Bounds on ground-state correlations in the spinless model with two repulsions on the square lattice at n = 1/2

Spinless fermions move on an infinite two-dimensional lattice. The bond vectors, in the lattice basis, are of two types:
  α: (1,0), (0,1), with t = 1, V = 1
  β (farther pairs): (1,1), (1,−1), with t = 0, V = 0.75
Each site has eight bonds.

  H = Σ_bonds [−t T_ij + V q_i q_j],

with T_ij = c†_i c_j + h.c. and q_i = n_i − ½. There are n = 1/2 fermions per site, and e is the ground-state energy per site. What can be proved about ⟨q(00) q(01)⟩ and ⟨T(00,01)⟩ and about other local means, in any ground state averaged over the translations and point symmetries of H? Sites are named by position, so 10 is the site at (1,0).

Bounds and proved ranges are rounded outwards (lower ends down, upper ends up). Percentages and ratios come from the printed numbers.

Averaging also over the particle–hole symmetry changes none of the means bounded here. The state's expectation values (moments) have the given density, and obey four more kinds of constraint. Minimizing and maximizing a mean over all symmetric moments that do so is a semidefinite program, whose dual certifies the range.

Positivity: ⟨O†O⟩ ≥ 0 for every O on one bond, and for all linear combinations of the following. Operators are taken from windows: those of radius 0 to 2, counted in bonds, around the sites 00 01 02 10 11 hold 5, 19 and 41 sites. The largest supplies c_i. That of radius 1 supplies n_i; c†_i c_j; c_i c_j; q_i c_j. Here a pair i, j is a bond. Adjoints are included. Positivity is also imposed for all O on the sites 01 02 10 11 12 20 21. These involve 514 moments and give e ≥ −0.9620.

Energy: a ground state lies below every trial state. Uncorrelated sites, filled at random, have energy 0. A Hartree–Fock state in a doubled cell (densities that differ by up to 0.16 on equivalent sites) gives e ≤ −0.8945. Separate strips holding 17/20 of the bonds, in matrix-product states of bond dimension 50, give e ≤ −0.8557. So the moments' energy is held below −0.8945.

Stationarity: ⟨[H, O]⟩ = 0 for every number-conserving O. A search among O of low degree gave three independent equations with no new moments, raising the bound to −0.9606.

Stability: the state is a ground state of H − μN for some chemical potential μ, so ⟨O†[H − μN, O]⟩ ≥ 0. This is imposed for linear combinations of one-site operators from the window of radius 1. Particle–hole symmetry allows μ = 0, so they may add or remove particles. For Hermitian O it is the sum rule ⟨[O, [H, O]]⟩ ≥ 0:
  O = q(00) gives 4⟨T(00,01)⟩ ≥ 0.

The table has the proved ranges as constraints are added, and then as some are weakened again.
constraints | ⟨q(00) q(01)⟩ | ⟨T(00,01)⟩ | seconds
single bonds and energy | −0.250 to 0.081 | 0.009 to 1.000 | <0.1
positivity and energy | −0.121 to −0.017 | 0.330 to 0.415 | 5
+ stationarity | −0.105 to −0.020 | 0.336 to 0.415 | 4
+ stability | −0.105 to −0.020 | 0.336 to 0.415 | 4
no energy ceiling | −0.133 to 0.000 | 0.143 to 0.415 | 4
no energy ceiling and no stability | −0.172 to 0.250 | −0.415 to 0.415 | 3
For ⟨q(00) q(01)⟩, stationarity narrows the range by 18%. With no ceiling it is 1.6 times as wide, and there stability cuts 68% of the range. For ⟨T(00,01)⟩, stationarity narrows the range by 7.1%. With no ceiling it is 3.4 times as wide, and there stability cuts 67% of the range.

With all constraints, the proved ranges are these, beside uncertified values.
mean | bonds apart | proved range | best trial state
⟨T(00,01)⟩ | 1 | 0.336 to 0.415 | 0.404
⟨T(00,21)⟩ | 2 | −0.173 to −0.030 | −0.131
⟨q(00) q(01)⟩ | 1 | −0.105 to −0.020 | −0.047
⟨q(00) q(11)⟩ | 1 | −0.088 to 0.054 | 0.004
⟨q(00) q(22)⟩ | 2 | −0.125 to 0.127 | 0.006
⟨q(00) q(21)⟩ | 2 | −0.076 to 0.072 | −0.011
⟨q(00) q(20)⟩ | 2 | −0.079 to 0.109 | 0.006

The energy itself is known to 7.4% of the 0.8945 gained over the uncorrelated sites: −0.9606 ≤ e ≤ −0.8945.